A waveguide of width 4 with one bulge

x | 0 | 6 | 10 | 14 | 16 | 17
ceiling | 4 | 5 | 7 | 4 | 3 | 4
floor | 0 | 0 | 0 | 0 | 0 | 0

Two hard walls run straight between these heights, and level beyond them. Bound the eigenvalues λₙ of −∇² below the continuum.

Bounds are rounded outwards (lower ones down, upper ones up), and all levels with the potential V are rounded down. Gaps and percentages come from the printed numbers.

The continuum's edge is π²/16 = 0.6168503. A cross-section of width w costs at least V = π²/w², so the lowest level of −f″ + Vf is a lower bound. Trial states f(x) times the local transverse ground state instead see W = V + (π²(a² + ab + b²)/3 + (a − b)²/4)/w², where a and b are the floor's and ceiling's slopes. So every level of −f″ + Wf is an upper bound (Born–Huang).

x | w | a, b | Ww²
0 to 6 | 4 to 5 | 0, 1/6 | 109π²/108 + 1/144 = 9.968
6 to 10 | 5 to 7 | 0, 1/2 | 13π²/12 + 1/16 = 10.75
10 to 14 | 7 to 4 | 0, −3/4 | 19π²/16 + 9/64 = 11.86
14 to 16 | 4 to 3 | 0, −1/2 | 13π²/12 + 1/16 = 10.75
16 to 17 | 3 to 4 | 0, 1 | 4π²/3 + 1/4 = 13.41

At the energy edge − κ², the solution that decays on the left starts with f′/f = κ. By Sturm, a level lies lower exactly if f has a node or ends with f′/f < −κ. In unit steps, integrate with each step's least V at κ = 0.55, and with its largest W at κ = 0.45. The integration carries unrounded values.

to x | w there | least V | f′/f | largest W | f′/f
1 | 25/6 | 0.568 | 0.520 | 0.623 | 0.454
2 | 13/3 | 0.526 | 0.483 | 0.574 | 0.423
3 | 9/2 | 0.487 | 0.444 | 0.531 | 0.380
4 | 14/3 | 0.453 | 0.405 | 0.492 | 0.333
5 | 29/6 | 0.422 | 0.366 | 0.458 | 0.283
6 | 5 | 0.395 | 0.328 | 0.427 | 0.230
7 | 11/2 | 0.326 | 0.256 | 0.430 | 0.200
8 | 6 | 0.274 | 0.171 | 0.356 | 0.116
9 | 13/2 | 0.234 | 0.075 | 0.299 | −0.003
10 | 7 | 0.201 | −0.040 | 0.255 | −0.173
11 | 25/4 | 0.201 | −0.164 | 0.304 | −0.351
12 | 11/2 | 0.253 | −0.272 | 0.392 | −0.578
13 | 19/4 | 0.326 | −0.357 | 0.526 | −1.063
14 | 4 | 0.437 | −0.363 | 0.741 | −19.5
15 | 7/2 | 0.617 | −0.132 | 0.878 | node
16 | 3 | 0.806 | 0.330 | 1.195 | –
17 | 4 | 0.617 | 0.465 | 1.490 | –

The first ends above −0.55 with no node, so no level is below 0.3143. The second has a node, so λ₁ ≤ 0.4144. These and finer steps give these levels, where with V only the first is a bound:

step | levels with V | with W
1 | 0.3186, 0.5100 | 0.4088, 0.5868
1/4 | 0.3365, 0.5309 | 0.3836, 0.5672
1/32 | 0.3423, 0.5370 | 0.3770, 0.5615

Cutting off a lead 1.5 widths down with a Robin wall of coefficient κ leaves a tail that costs at least its threshold minus κ². So λₙ is at least the smaller of that and the cut region's n-th level, which finite elements bound by Lehmann–Goerisch. The same functions, with tails that decay at the rate κ, give upper bounds. Binding is the edge minus the upper bound.

n | κ | lower | upper | binding/edge | gap/binding
1 | 0.5019 | 0.364895 | 0.364896 | 40.8% | 0.00040%
2 | 0.2518 | 0.553412 | 0.553414 | 10.3% | 0.0032%

Neumann cuts at x = 0 and 17 leave level 3 at or above 0.6877, so exactly two levels lie below the edge. Of the binding energies of the first two, in steps of 1/32, V gives 109% and 126%, and W gives 95% and 87%.